Closed-walk bounds for the Γ-matrix Kitaev model on a 3/8-depleted simple cubic lattice, K = (3, 1)

Spins 3/2, each with five anticommuting Hermitian matrices Γ that square to 1, sit on an infinite simple cubic lattice with 3/8 of its sites removed. Its 3D cell has five sites (A1, A2, B1, B2, C), and B1(0,1,0) is B1 shifted by (0,1,0) cells. Each cell's ten bonds form two symmetry classes:
class 1, K₁ = 3: A1–B1, A1–B1(0,1,0), A1–B2, A1–B2(0,0,−1), A2–B1, A2–B1(0,0,1), A2–B2, A2–B2(0,−1,0) (making sheets)
class 2, K₂ = 1: A1–C, A2–C(−1,0,0) (making three-site paths)
A site uses a different Γ for each of its bonds in H = Σ K ΓᵢΓⱼ. Bound the ground-state energy per site, e, without assuming a flux sector.

Bounds are rounded outwards (lower ones down, upper ones up), and any percentage after “over” down. Gaps come from the printed bounds.

Kitaev's mapping turns H into free Majorana fermions with conserved bond signs uᵢⱼ = −uⱼᵢ = ±1. For the best signs, e = −⟨|ε|⟩/2, averaged over the eigenvalues ε of Mᵢⱼ = iKuᵢⱼ. Row sums show |ε| ≤ 13. The moments μₙ = ⟨εⁿ⟩ count closed walks, and odd loops cancel against their reverses. Let w₁, w₂ be the mean product of iu around these loops, from −1 (π flux) to 1:
w₁: A1–B1–A2–B2, four squares a cell
w₂: A1–B2–A2–B1–A2(0,0,−1)–B2(0,0,−1), eight hexagons a cell
With ΣK² = 37 at A1, 36 at B1 and 2 at C,
  μ₂ = 148/5
  μ₄ = 9368/5 + (2592/5)w₁
  μ₆ = 704608/5 + 85536w₁ + (69984/5)w₂
  μ₈ = 57921872/5 + 10922688w₁ + (16236288/5)w₂ + (4621536/5)v
where −1 ≤ v ≤ 1 averages the 38 further loops a cell that 8 steps can trace.

Per cell, M maps the amplitudes of three B and C sites onto only two A sites, so 1/5 of the modes are zero in every sector. Leaving those out makes μ₀ = 4/5. Cauchy–Schwarz gives e ≥ −√(μ₀μ₂)/2 ≥ −2.4332. An even polynomial that touches t = |ε| from above at 5 and 7 uses more:
  219275 + 19371t² − 183t⁴ + t⁶ − 120960t = (t − 5)²(t − 7)²(179 + 24t + t²) ≥ 0.
Averaging gives 120960⟨|ε|⟩ ≤ 2734272/5 − (46656/5)w₁ + (69984/5)w₂, which is at most 2850912/5, at w₁ = −1 and w₂ = 1. So e ≥ −9899/4200 > −2.3570.

For a trial sector, take u = 1 along each bond as listed, but −1 on A1–B1, A2–B2(0,−1,0), A1–C, A1(0,0,1)–B1(0,0,1) and A2(0,0,1)–B2(0,−1,1), repeated by (1,0,0), (1,−1,1) and (0,1,1). Then w₁ = −1 and w₂ = 1, and this sector has μ₄ = 6776/5 and μ₆ = 346912/5. Hölder's inequality gives e ≤ −√(μ₂³/μ₄)/2 ≤ −2.1872, and polynomials under |ε| of degree 8, 12 and 32 give −2.3010, −2.3251 and −2.3390. An uncertified band sum is −2.3396.

Any even polynomial above |ε| on [0, 13] bounds e from below once every loop is given its worst flux. A linear program picks one of each degree, and Sturm's theorem checks it. The last two columns describe the uncertified optimum, and like the gap they use the loop relations.
degree | loop types | e ≥ | with loop relations | relative gap to −2.3390 | touches at t | w₁, w₂
2 | 0 | −2.4332 | −2.4332 | 4.0% | 6.1 | –
4 | 1 | −2.4030 | −2.4030 | 2.7% | 5.9, 13.0 | −1
6 | 2 | −2.3548 | −2.3548 | 0.68% | 4.4, 7.4 | −1, 1
8 | 10 | −2.3548 | −2.3521 | 0.56% | 4.2, 7.3, 13.0 | −1, 1
10 | 24 | −2.3548 | −2.3445 | 0.24% | 3.5, 6.5, 8.4 | −0.99, 1
12 | 126 | −2.3548 | −2.3432 | 0.18% | 3.1, 6.0, 8.0, 13.0 | −1, 1
The 5904 loop relations at degree 12 are among the linear inequalities that follow when two loops' signs fix that of a third.

The best lower bound is the table's entry for degree 12 with loop relations, from a separate polynomial that isn't printed. So −2.3432 ≤ e ≤ −2.3390. At degree 12 with the loop relations, w₁ ≥ −0.95 would force e ≥ −2.3385, so over 97% of those squares have π flux; and w₂ ≤ 0.94 would force e ≥ −2.3383, so over 97% of those hexagons have zero flux.